Bounds from closed walks for the Falicov–Kimball model on a chain with four-rings and five sites per cell at n = 1

Spin-½ electrons move on an infinite one-dimensional lattice with sites A, B, C, D and E in each cell. Each cell's bonds, with the far end's cell offset in brackets, are of three types:
  α: A–C, B–C, with t↑ = 1
  β: A–E, B–E, with t↑ = 1
  γ: C–D, C–D(1), with t↑ = 2
Coordination numbers are 2 for A, B, D and E, and 4 for C.

  H = −Σ_bonds t↑ T↑_ij + Σ_sites U d_i,

with T↑_ij = c†_i↑ c_j↑ + h.c., n_i = n_i↑ + n_i↓ and d_i = n_i↑ n_i↓. Here U = 12. There is n = 1 electron per site, with any magnetization, and e is the ground-state energy per site. What do closed walks prove about e and ⟨d⟩?

Bounds are rounded outwards (lower ones down, upper ones up).

The Langer–Mattis bound. The lattice is bipartite, with A, B and D on one side and C and E on the other, so averaging over particle–hole conjugation makes every ⟨n_iσ⟩ = ½. Then b_iσ = (2n_i,−σ − 1)c_iσ has {b, b†} = 1 and ⟨{c, b†}⟩ = 0, so c and b obey Pauli's principle as two orbitals would. Since d = (c†b + b†c)/4 + n_σ/2, H is quadratic in them apart from U/4 per site, and a level ε of the spin-up hopping matrix gives the block [[ε, 3], [3, 0]] for spin up, which takes all of U. Filling the negative levels gives
  e ≥ 3 − avg √(0.25ε² + 9),
where avg is the mean over that matrix's spectrum. Freezing the down spins on either sublattice, with equal probability, puts the up spins in a staggered potential ±6, so
  e ≤ 3 − avg √(0.25ε² + 9). The two expressions agree, so this is the exact energy.

At wave number k the levels solve ε⁵ − (12 + 8 cos k)ε³ + (16 + 16 cos k)ε = 0. Let w count the walks of j steps to each site, weighted by the product of their t. Then Σw², averaged over the start, is M_2j = avg ε^2j.
  From A (and likewise B), by j:
    1: 1 on C, E. Σw² = 2.
    2: 2 on A, B, D, D(1). Σw² = 16.
    3: 12 on C; 4 on C(−1), E, C(1). Σw² = 192.
    4: 32 on D, D(1); 16 on A, B; 8 on D(−1), D(2); 4 on A(−1), B(−1), A(1), B(1). Σw² = 2752.
    5: 160 on C; 88 on C(−1), C(1); 32 on E; 16 on C(−2), C(2); 8 on E(−1), E(1). Σw² = 42752.
    6: 496 on D, D(1); 208 on D(−1), D(2); 192 on A, B; 96 on A(−1), B(−1), A(1), B(1); 32 on D(−2), D(3); 16 on A(−2), B(−2), A(2), B(2). Σw² = 692224.
  From C, by j:
    1: 2 on D, D(1); 1 on A, B. Σw² = 10.
    2: 10 on C; 4 on C(−1), C(1); 2 on E. Σw² = 136.
    3: 28 on D, D(1); 12 on A, B; 8 on D(−1), D(2); 4 on A(−1), B(−1), A(1), B(1). Σw² = 2048.
    4: 136 on C; 80 on C(−1), C(1); 24 on E; 16 on C(−2), C(2); 8 on E(−1), E(1). Σw² = 32512.
    5: 432 on D, D(1); 192 on D(−1), D(2); 160 on A, B; 88 on A(−1), B(−1), A(1), B(1); 32 on D(−2), D(3); 16 on A(−2), B(−2), A(2), B(2). Σw² = 532224.
  From D, by j:
    1: 2 on C(−1), C. Σw² = 8.
    2: 8 on D; 4 on D(−1), D(1); 2 on A(−1), B(−1), A, B. Σw² = 112.
    3: 28 on C(−1), C; 8 on C(−2), C(1); 4 on E(−1), E. Σw² = 1728.
    4: 112 on D; 72 on D(−1), D(1); 32 on A(−1), B(−1), A, B; 16 on D(−2), D(2); 8 on A(−2), B(−2), A(1), B(1). Σw² = 27776.
    5: 432 on C(−1), C; 192 on C(−2), C(1); 64 on E(−1), E; 32 on C(−3), C(2); 16 on E(−2), E(1). Σw² = 457728.
  From E, by j:
    1: 1 on A, B. Σw² = 2.
    2: 2 on C, E. Σw² = 8.
    3: 4 on A, B, D, D(1). Σw² = 64.
    4: 24 on C; 8 on C(−1), E, C(1). Σw² = 768.
    5: 64 on D, D(1); 32 on A, B; 16 on D(−1), D(2); 8 on A(−1), B(−1), A(1), B(1). Σw² = 11008.
    6: 320 on C; 176 on C(−1), C(1); 64 on E; 32 on C(−2), C(2); 16 on E(−1), E(1). Σw² = 171008.
Carried on to j = 6, this gives M_2 = (2 × 2 + 10 + 8 + 2)/5 = 4.8, M_4 = (2 × 16 + 136 + 112 + 8)/5 = 57.6, M_6 = (2 × 192 + 2048 + 1728 + 64)/5 = 844.8, M_8 = (2 × 2752 + 32512 + 27776 + 768)/5 = 13312, M_10 = 217292.8 and M_12 = 3622502.4.

In x = ε², the square root has negative even derivatives and positive odd ones. So Gauss's quadrature overestimates its mean, and Radau's, with an extra node at x = 0, underestimates it.
  One Gauss node, at M_2: e ≥ 3 − √(0.25 × 4.8 + 9) ≥ −0.1938.
  One Radau node, at M_4/M_2 = 12 with weight M_2²/M_4 = 0.4: 3 − (0.6) × 3 − (0.4)√(0.25 × 12 + 9) gives e ≤ −0.1856.
More nodes are zeros of the orthogonal polynomials P_(j+1) = εP_j − a_j P_(j−1), with a_j = 4.8, 7.2, 40/9, 38/9, 88/19, 5953/1254. Each sum is of weight × square root, and its bound is certified from unrounded values.
  Gauss, to M_6: 9x² − 148x + 192 = 0 at 1.41990 and 15.02455; 0.75155 × 3.05859 + 0.24845 × 3.57157 ≈ 3.18604, so e ≥ −0.1861.
  Radau, to M_8: 3x² − 62x + 216 = 0 at 4.43606 and 16.23060; 0.42222 × 3.00000 + 0.38812 × 3.17947 + 0.18966 × 3.61354 ≈ 3.18602, so e ≤ −0.1860.
  Gauss, to M_10: 171x³ − 4326x² + 25336x − 16896 = 0 at 0.76338, 7.67880 and 16.85607; 0.62241 × 3.03164 + 0.22226 × 3.30450 + 0.15533 × 3.63511 ≈ 3.18602, so e ≥ −0.1861.
  Radau, to M_12: 66x³ − 1983x² + 16254x − 29080 = 0 at 2.47472, 10.32221 and 17.24852; 0.32754 × 3.00000 + 0.38803 × 3.10140 + 0.15394 × 3.40302 + 0.13049 × 3.64858 ≈ 3.18602, so e ≤ −0.1860.
Walks of 16, 24 or 32 steps give −0.18602 ≤ e ≤ −0.18601, in <0.1 s.

Anderson's bound instead spreads one cell of H − μN over equivalent terms of an operator h on the sites A0 B0 C0 D0 E0 D1, numbered from 1, and takes its lowest level over all particle numbers. Sites are named by position, so B1 is site B of cell 1. The best weights, at μ = 6, round to
  h = −2(T↑_13 + T↑_23)/2 − 2(T↑_15 + T↑_25)/2 − 4(T↑_34 + T↑_36)/2 + 24(d_1 + d_2)/2 + 12 d_3 + 12(d_4 + d_6)/2 + 12 d_5 − 12(n_1 + n_2)/2 − 6 n_3 − 6(n_4 + n_6)/2 − 6 n_5.
With 0, 1, 2, … electrons the lowest levels are about 0.00, −8.56, −15.39, −21.39, −25.98, −28.98, −31.119, −28.98, −25.98, −21.39, −15.39, −8.56, 0.00. The proved minimum gives e ≥ [−31.11875 + 6 × 5]/5 = −0.22375.
Below, U varies, and the best bounds' gap is relative to |upper bound|.
U | Langer–Mattis | cluster | upper bound | gap
3 | −0.47874 | −0.54179 | −0.47873 | last digit
6 | −0.32114 | −0.37622 | −0.32113 | last digit
12 | −0.18602 | −0.22375 | −0.18601 | last digit
24 | −0.09802 | −0.11925 | −0.09801 | last digit
48 | −0.04975 | −0.06073 | −0.04974 | last digit
The cluster is better in no row.

Thus, at U = 12, −0.18602 ≤ e ≤ −0.18601. The lower bound comes from walks of 32 steps, by a separate certificate that is not shown. Since e is concave in U with slope ⟨d⟩, the chord to U = 24 gives ⟨d⟩ ≥ (−0.09802 + 0.18601)/12 ≥ 0.007, and that to U = 6 gives ⟨d⟩ ≤ (−0.18601 + 0.32114)/6 ≤ 0.023. Uncertified, the exact formula's slope is 0.014, and a matrix-product state with about the energy of the upper bound has 0.014.